Four particles with a power-law potential in two dimensions: the lowest level of each permutation symmetry

Four particles of equal mass move in the two-dimensional continuum at zero total momentum, with H = Σpᵢ²/2m + Σv(rᵢⱼ) over 6 pairs and v(r) = r^(3/2). Units are ħ = m = 1. Functions of their positions are sorted by Young diagrams, from the symmetric [4] to the antisymmetric [1,1,1,1]. Bound the bottom E of the spectrum for each diagram. Which orderings follow?

Bounds and ranges are rounded outwards (lower ends down, upper ends up). Gaps come from the printed numbers.

Pairs. At zero total momentum H is the sum over pairs of ap² + v with a = 2/4 (Hall–Post), so an even pair is above that operator's lowest even level, and an odd pair above its lowest odd one. These are at least 1.400 and 2.595. On average, even pairs outnumber odd ones by the diagram's content, Σ(column − row).
Stars. H is also half the sum, over each choice of a central particle, of the others moving independently around it in ap² + v with a = 1/3 (Lévy-Leblond). They must fill its levels as if each column of the diagram were one kind of fermion. Let Fₙ be the sum of the lowest n states; labels such as 1p count the levels within a partial wave. A column of length n then contributes [(4 − n)Fₙ + nFₙ₋₁]/2. The lowest states are at or above 1.176 (1s) and 2.181 (1p ×2).
diagram | content | even, odd pairs | pairs: E ≥
[4] | 6 | 6, 0 | 8.40
[3,1] | 2 | 4, 2 | 10.79
[2,2] | 0 | 3, 3 | 11.98
[2,1,1] | −2 | 2, 4 | 13.18
[1,1,1,1] | −6 | 0, 6 | 15.57
Stars beat pairs for none of these; for [1,1,1,1] they give 2 F₃ ≥ 11.07.

Upper bounds come from one determinant for each column, a product that has exactly that symmetry because the columns fill nested sets of oscillator orbitals, the lowest being exp(−r²/2s), filled in the order x, y, xx, xy, …. With Q quanta, their internal kinetic energy is (Q + 3)/2s, and their potential energy is a sum of Talmi integrals Iₖ, the means of v in the densities r²ᵏ exp(−r²/2s). As v is concave in r², any tangent α + λr² lies above it, and that solvable problem bounds E from the same side (envelope theory). The gap to the best lower bound is relative to the trial state's kinetic energy.
diagram | Q | ⟨V⟩ | s | E ≤ | envelope: E ≤ | gap
[4] | 0 | 6I₀ | 0.416 | 8.41 | 8.83 | 0.28%
[3,1] | 1 | 4I₀ + 2I₁ | 0.432 | 10.81 | 11.30 | 0.43%
[2,2] | 2 | (11/4)I₀ + (5/2)I₁ + (3/4)I₂ | 0.444 | 13.14 | 13.68 | 21%
[2,1,1] | 2 | 2I₀ + 4I₁ | 0.442 | 13.20 | 13.68 | 0.35%
[1,1,1,1] | 4 | (25/4)I₁ − (5/2)I₂ + (9/4)I₃ | 0.461 | 17.71 | 18.25 | 28%

What follows. The bounds order 10 of the 10 pairs of diagrams, through chains of these steps: [4] is below [3,1]; [3,1] is below [2,2]; [2,2] is below [2,1,1]; [2,1,1] is below [1,1,1,1]. The step from [4] to [3,1] costs between 2.380 and 2.410.